Frustrating spins 1 on a fan of 5 triangles

All 7 sites have spin s = 1. H = Σ J Sᵢ·Sⱼ over 11 bonds:
J = 2 on 2–7, 5–7
J = 1 on 1–2, 2–3, 4–5, 5–6
J = x on 1–7, 3–4, 3–7, 4–7, 6–7
As x rises from 0, bound the first point x* at which the ground state's total spin changes.

Bounds are rounded outwards (lower ones down, upper ones up), and the intercepts and slopes of the states' lines are rounded up. Percentages come from the printed bounds.

Write H = A + xB. For x ≤ 0, Lieb–Mattis applies to the sublattices {1,3,4,6,7} and {2,5}, of spins 5×1 = 5 and 2×1 = 2, so S = 3. Let E be the lowest energy with S = 3, and F that of the other 7 sectors. Certified diagonalization (<0.1 s) gives, at x = 0:
S | multiplets | energy ≥ | slope ⟨B⟩ ≤
0 | 36 | −9.068 | −0.665
1 | 91 | −9.497 | 0.701
2 | 105 | −10.004 | 2.424
3 | 84 | −10.507 | 4.441
4 | 49 | −7.643 | 3.922
5 | 21 | −4.072 | 2.969
6 | 6 | 0.999 | 3.601
The one sector left out has energy ≥ 7.999.

Split B into solvable pieces, with S(…) summing spins:
  0.5 S(3,4,7)² ≥ 0
  S₇·S(1,6) ≥ −1×(2 + 1) = −3
Subtract the squares' s(s+1) terms, 1.5×2 = 3. So B ≥ −3 − 3 = −6. By Weyl, F ≥ −10.004 − 6x while E's state at x = 0 gives E ≤ −10.506 + 4.441x, so x* ≥ 0.502/10.441 ≥ 0.0480.

E and F are concave, so they lie above their chords and below their states' lines ⟨A⟩ + x⟨B⟩. The spin holds while one of E's lines is under F's chords, and has changed once one of F's lines is under E's chords. A coarse scan first finds the spin changed at x = 0.5, so start there.
x = 0.5: E ≥ −8.48 with line −10.145 + 3.333x, and F ≥ −9.514 (S = 0) with line −8.98 − 1.064x.
  −10.506 + 4.441x minus F's chord is −0.502 at 0 and 1.2285 at 0.5, so x* ≥ 0.5×0.502/1.7305 ≥ 0.14.
  −8.98 − 1.064x minus E's chord is 1.527 at 0 and −1.032 at 0.5, so x* ≤ 0.5×1.527/2.559 ≤ 0.30.
x = 0.2: E ≥ −9.64 with line −10.481 + 4.213x, and F ≥ −9.604 (S = 2) with line −9.934 + 1.654x.
  [0, 0.2] is safe: at worst, at 0.2, −9.638 < −9.604.
  −10.481 + 4.213x minus F's chord is −0.0344 at 0.2 and 1.1395 at 0.5, so x* ≥ 0.2 + 0.3×0.0344/1.1739 ≥ 0.2087.
  −9.934 + 1.654x minus E's chord is 0.0368 at 0.2 and −0.627 at 0.5, so x* ≤ 0.2 + 0.3×0.0368/0.6638 ≤ 0.2167.
x = 0.22: E ≥ −9.5556 with line −10.4753 + 4.1808x, and F ≥ −9.5714 (S = 2) with line −9.9232 + 1.5991x.
  −10.4753 + 4.1808x minus F's chord is −0.03514 at 0.2 and 0.015876 at 0.22, so x* ≥ 0.2 + 0.02×0.03514/0.051016 ≥ 0.2137.
  −9.9232 + 1.5991x minus E's chord is 0.03662 at 0.2 and −0.015798 at 0.22, so x* ≤ 0.2 + 0.02×0.03662/0.052418 ≤ 0.2140.

So 0.2137 ≤ x* ≤ 0.2140. The width is 0.14% of the lower end, and Weyl's bound reached 22% of that end. To first order in x, S = 2 would cross at (−10.004 + 10.507)/(4.441 − 2.424) ≈ 0.249. Classical spins start to cant near 0.211. Further diagonalization finds a ground state with S = 2 at x = 0.215; S = 0 at x = 0.5 and 1; S = 1 at x = 1.5; S = 2 at x = 2, 3, 5 and 10.